A moment bootstrap for the Hubbard model with exchange on the trimerized chain at n = 4/9

Spin-½ electrons move on an infinite one-dimensional lattice with sites A, B and C in each cell. Each cell's bonds, with the far end's cell offset in brackets, are of two types:
  α (in trimers): A–B, B–C, with t = 1, J = −1
  β (between trimers): C–A(1), with t = 0.3, J = −0.09
Each site has two bonds.

  H = Σ_bonds [−t T_ij + J S_i·S_j] + Σ_sites U d_i,

with T_ij = Σ_σ (c†_iσ c_jσ + h.c.), n_i = n_i↑ + n_i↓, d_i = n_i↑ n_i↓ and S_i the spin at i. Here U = 4. There are n = 4/9 electrons per site, or 4/3 per cell, and e is the ground-state energy per site. Which families of operators raise the lower bound on e most?

Bounds on e are rounded outwards (lower ones down, upper ones up). Gaps and percentages come from the rounded bounds.

For any operators O_a, the matrix ⟨O_a† O_b⟩ is positive semidefinite. The expectation values (moments) of a ground state averaged over the symmetries of H obey this. So the least energy of all symmetric moments that do, and that have the given density, is a lower bound, which a sum of squares certifies. Sites are named by position, so B1 is site B of cell 1. The equations of motion
  [c↑(A1), H] = −0.3 c↑(C0) + 4 n↓(A1) c↑(A1) − c↑(B1) − 0.045(S(C0)·σ c(A1))↑ − 0.5(S(B1)·σ c(A1))↑,
  [c↑(B0), H] = −[c↑(A0) + c↑(C0)] + 4 n↓(B0) c↑(B0) − 0.5([S(A0) + S(C0)]·σ c(B0))↑
suggest which O to try, with σ the Pauli matrices.

Positive density matrices on single bonds, kept throughout, give e ≥ −0.6988. At that optimum the amplitudes g = ⟨c†_i↑ c_j↑⟩ around site A have Σg² = 0.234² + 0.184² ≈ 0.089, within Pauli's limit ⟨n↑⟩(1 − ⟨n↑⟩) = 0.184 × 0.816 ≈ 0.150. Operators are taken from windows: those of radius 0 to 3, counted in bonds, around the site B0 hold 1, 3, 5 and 7 sites. Taking as O every c_i and c†_i in the largest window gives −0.6764. That optimum has Σg² = 0.232² + 0.138² ≈ 0.073. The site is empty, spin up, spin down or doubly occupied with probabilities 0.6376, 0.1812, 0.1812 and 0, for which Cauchy–Schwarz allows 0.1812(√0.6376 + √0)² ≈ 0.116. Adding b_iσ = (2n_i,−σ − 1)c_iσ gives −0.6573. With windows of radius 0, 1, 2 and 3 this bound is −0.6988, −0.6988, −0.6690 and −0.6573.

Upper bounds come from trial states. Uncorrelated sites, filled at random so as to minimize just the on-site terms, have energy 0. A Hartree–Fock state (local spins up to 0.25, a net spin of 0.22 per site) gives e ≤ −0.5207. Matrix-product states of bond dimension 16, 40 and 100 give e ≤ −0.5261, −0.5268 and −0.5269. A gap is the distance from a lower bound to −0.5269, relative to the energy 0.5269 gained over the uncorrelated sites.

Each round now tries every remaining family and keeps the best. One-site operators fill the window of radius 3, and the others that of radius 2, which has 4 bonds. Here a pair i, j is a bond; a triple i, j, k is any three connected sites; l is two bonds from i; ñ_i = n_i − 1. Adjoints and all spin components are included. The 3-site ρ is the density matrix of the sites A0 B0 C0 and B0 C0 A1. A ground state also has ⟨[H, O]⟩ = 0, which is tried for number-conserving O of low degree whose equation needs no new moments. Each entry is the rise of the rounded lower bound, in percent of the distance 0.1304 from −0.6573 to the upper bound, and 0 stands for anything under 0.05.
family | new moments at first | round 1 | round 2 | round 3 | round 4 | round 5 | round 6
{n_i, n_i², S_i, c†_i c_j} | 77 | 65.0 | 7.8 | kept | kept | kept | kept
{c_i c_i, c_i c_j} | 25 | 44.7 | 0 | 0 | 0 | 0 | 0
ñ_i c_j | 51 | 42.4 | 1.0 | 0.5 | 0.2 | 0.2 | 0.1
S_i c_j | 58 | 70.0 | 4.1 | 0.9 | 0.3 | 0.2 | 0.2
c†_i c_j c_j | 50 | 0 | 0.1 | 0.2 | 0.2 | 0.1 | 0.1
{c†_i b_j, b†_i b_j} | 86 | 59.8 | 5.4 | 4.7 | kept | kept | kept
S_i b_j | 58 | 59.4 | 0.9 | 0.4 | 0.2 | 0.1 | 0.1
ñ_i b_j | 51 | 42.0 | 0.8 | 0.3 | 0.2 | 0.1 | 0.1
c†_i c_j c_k | 142 | 57.7 | 3.1 | 0.8 | 0.3 | 0.2 | 0.2
c†_i c_l | 13 | 0 | 0 | 1.0 | 0.3 | kept | kept
S_i c_l | 47 | 7.2 | 0.1 | 0.1 | 0.2 | 0.2 | kept
3-site ρ | 121 | 73.8 | kept | kept | kept | kept | kept
⟨[H, O]⟩ = 0 | 0 | no equations | 1.0 | 0.2 | 0.1 | 0.2 | 0.2
Once {n_i, n_i², S_i, c†_i c_j} is in, the gain from c†_i c_l grows from 0% to 1.0%. Once 3-site ρ is in, the gain from ⟨[H, O]⟩ = 0 grows from 0% to 1.0%. Most of what S_i c_j offered in round 1 is also supplied by 3-site ρ. Most of what S_i b_j offered in round 1 is also supplied by 3-site ρ.

In the ladder each row adds to those above it. The last columns are some uncertified means at one optimum. Sums and limits use their unrounded values.
added | moments | largest matrix | seconds for this solve alone | lower bound | gap | d_i on A and C | d_i on B | T_ij on α | S_i·S_j on α | T_ij on β | Σg² | its Cauchy–Schwarz limit
bonds only | 22 | 4 | <0.1 | −0.6988 | 33% | 0.000 | 0.000 | 0.938 | 0.000 | 0.737 | 0.089 | 0.116
c_i | 30 | 7 | <0.1 | −0.6764 | 28% | 0.000 | 0.000 | 0.930 | 0.001 | 0.551 | 0.073 | 0.116
b_i | 50 | 14 | <0.1 | −0.6573 | 25% | 0.00002 | 0.00002 | 0.922 | 0.002 | 0.402 | 0.063 | 0.118
3-site ρ | 171 | 14 | <0.1 | −0.5610 | 6.5% | 0.005 | 0.011 | 0.801 | −0.029 | 0.742 | 0.075 | 0.142
{n_i, n_i², S_i, c†_i c_j} | 224 | 23 | 0.1 | −0.5508 | 4.5% | 0.006 | 0.016 | 0.835 | −0.048 | 0.646 | 0.070 | 0.143
{c†_i b_j, b†_i b_j} | 374 | 47 | 0.2 | −0.5447 | 3.4% | 0.006 | 0.016 | 0.835 | −0.049 | 0.608 | 0.067 | 0.144
c†_i c_l | 429 | 53 | 0.3 | −0.5443 | 3.3% | 0.006 | 0.015 | 0.832 | −0.048 | 0.604 | 0.066 | 0.143
S_i c_l | 452 | 53 | 0.3 | −0.5440 | 3.2% | 0.006 | 0.015 | 0.828 | −0.046 | 0.600 | 0.065 | 0.143
⟨[H, O]⟩ = 0 | 452 | 53 | 0.3 | −0.5437 | 3.2% | 0.006 | 0.015 | 0.829 | −0.046 | 0.597 | 0.065 | 0.143
all the others at once | 957 | 78 | 1 | −0.5413 | 2.7% | 0.006 | 0.015 | 0.829 | −0.048 | 0.586 | 0.064 | 0.143

From the bound −0.5437 after round 6, leaving out {n_i, n_i², S_i, c†_i c_j} costs 0.0072; {c†_i b_j, b†_i b_j} costs 0.0050; 3-site ρ costs 0.0009; c†_i c_l costs 0.0006; c_i costs 0.0005; S_i c_l costs 0.0003; b_i costs 0.0003; ⟨[H, O]⟩ = 0 costs 0.0003.

The gap 0.0144 of the best bound splits among the terms of H by the difference of their uncertified means:
term | coefficient per site | mean in the bound | in the best trial state | part of the gap
d_i on A and C | 8/3 | 0.00616 | 0.00571 | −0.00120
d_i on B | 4/3 | 0.01538 | 0.01456 | −0.00109
T_ij on α bonds | −2/3 | 0.82948 | 0.81524 | 0.00949
S_i·S_j on α bonds | −2/3 | −0.04793 | −0.04182 | −0.00407
T_ij on β bonds | −0.1 | 0.58628 | 0.47617 | 0.01101
S_i·S_j on β bonds | −0.03 | −0.04869 | −0.05584 | 0.00021
These approximate parts add up to 0.01435.

Result: −0.5413 ≤ e ≤ −0.5269, a gap of 2.7%. The best mean-field energy found, −0.5207, is too high by 0.0062 to 0.0206.